Bounds on the addition energy of a sawtooth ring of 6 triangles in the Hubbard model

The 12 sites have one orbital each, and the 18 bonds are 1–2–3–4–5–6, 1–6, 1–7, 1–8, 2–7, 2–9, 3–9, 3–10, 4–10, 4–11, 5–11, 5–12, 6–8 and 6–12. The Hamiltonian is H = −t Σ hᵢⱼ + U Σ nᵢ↑nᵢ↓, where hᵢⱼ = Σσ (c†ᵢσ cⱼσ + h.c.) hops along a bond. Here t = 1 and U = 4, so energies are in units of t.

E(N) is the lowest energy of this finite lattice model with N electrons and any spin. We bound Δ = E(14) + E(12) − 2E(13).

Bounds are rounded outwards (lower ones down, upper ones up). Differences and percentages come from the printed numbers.

The one-electron levels are −3.2361, −2.3028 (twice), −0.6180 (twice), 0, 1.2361, 1.3028 (twice), 1.6180 (twice) and 2, so 13 free electrons leave an open shell, with one in the orbital at 1.2361. Site by site, the frontier orbital is (0.21, 0.21, 0.21, 0.21, 0.21, 0.21, −0.35, −0.35, −0.35, −0.35, −0.35, −0.35) at 1.2361.

energy | N = 12 | N = 13 | N = 14 | second difference
free electrons | −18.1554 | −16.9193 | −15.6832 | 0.0000
least interaction energy | 0 | 4 | 8 | 0
best determinant found (upper bounds) | −6.512 | −3.747 | −0.756 | 0.226
Lanczos vector (upper bounds) | −8.611 | −5.392 | −1.937 | 0.236

The Lanczos vectors have spins 0, 1/2 and 1. To prove Δ > 0, lower bounds on E(12) and E(14) must add up to more than 2×(−5.392) = −10.784. For each N we minimize ⟨H⟩ over moments for which ⟨A†B⟩ is a positive semidefinite matrix and ⟨A†(Σnᵢ − N)⟩ = 0, averaging over the 12 permutations of the sites that preserve H, and verify the dual solution in interval arithmetic. For N = 13 every multiplet has a member with total Sᶻ = ½, so that is fixed too. Rung 0 draws A and B from 1, cᵢσ, nᵢ, nᵢ↑nᵢ↓, cᵢ↑cᵢ↓ and the spins Sᵢ, and each later rung adds a family, all together with adjoints, spin-rotated images and i ↔ j.

rung | added | most moments | seconds | E(12) ≥ | E(13) ≥ | E(14) ≥ | Δ ≥ | Δ ≤
0 | – | 105 | 0.2 | −17.882 | −12.780 | −7.638 | −14.736 | 15.012
1 | nᵢ↓cᵢ↑ on the 12 sites | 147 | 0.2 | −10.441 | −7.450 | −4.033 | −3.690 | 4.352
2 | Sᶻᵢcⱼ↑ + S⁻ᵢcⱼ↓ on the 18 bonds | 388 | 0.9 | −9.215 | −6.206 | −2.806 | −1.237 | 1.864
3 | Sᶻᵢcₖ↑ + S⁻ᵢcₖ↓ on the 24 pairs i, k two bonds apart | 1016 | 5.8 | −9.076 | −6.028 | −2.578 | −0.870 | 1.508
4 | nᵢcⱼ↑ on the 18 bonds | 1601 | 14 | −9.038 | −5.983 | −2.534 | −0.788 | 1.418
5 | c†c and cc on all 66 pairs (the D, Q and G conditions) | 2738 | 65 | −9.014 | −5.939 | −2.480 | −0.710 | 1.330
6 | c†ⱼ↓cᵢ↑cᵢ↓ on the 18 bonds | 3411 | 109 | −8.898 | −5.826 | −2.388 | −0.502 | 1.104

No rung decides the sign of Δ, which the trial states put at 0.236. The last brackets on the three energies are 0.287, 0.434 and 0.451 wide, which makes that on Δ 1.606 wide, or 681% of the trial states' |Δ|.

Rung 5 gives these bounds when it is told less about the sector.

rung 5 with | E(12) ≥ | E(13) ≥ | E(14) ≥ | Δ ≥ | Δ ≤
no condition on Sᶻ | −9.014 | −5.976 | −2.480 | −0.710 | 1.404
only ⟨Σnᵢ⟩ = N | −9.014 | −5.977 | −2.482 | −0.712 | 1.406

These are some of the last rung's uncertified moments, with the symmetry-averaged trial states' in brackets.

moment | N = 12 | N = 13 | N = 14
⟨n₁⟩ | 0.961 (0.956) | 1.051 (1.045) | 1.139 (1.131)
⟨n₇⟩ | 1.039 (1.044) | 1.115 (1.122) | 1.195 (1.202)
Σ⟨nᵢ↑nᵢ↓⟩ | 1.562 (1.732) | 1.981 (2.177) | 2.627 (2.783)

Around other electron numbers, rung 4 gives:

N | E(N) ≥ | E(N) ≤ | Δ ≥ | trial Δ | Δ ≤
9 | −13.334 | −12.936 | – | – | –
10 | −12.602 | −12.297 | 0.111 | 0.881 | 1.491
11 | −11.149 | −10.777 | −0.086 | 0.646 | 1.390
12 | −9.038 | −8.611 | 0.090 | 1.053 | 1.907
13 | −5.983 | −5.392 | −0.788 | 0.236 | 1.418
14 | −2.534 | −1.937 | −0.755 | 0.325 | 1.519
15 | 1.354 | 1.843 | −0.605 | 0.362 | 1.340
16 | 5.615 | 5.985 | −0.469 | 0.311 | 1.051
17 | 10.147 | 10.438 | – | – | –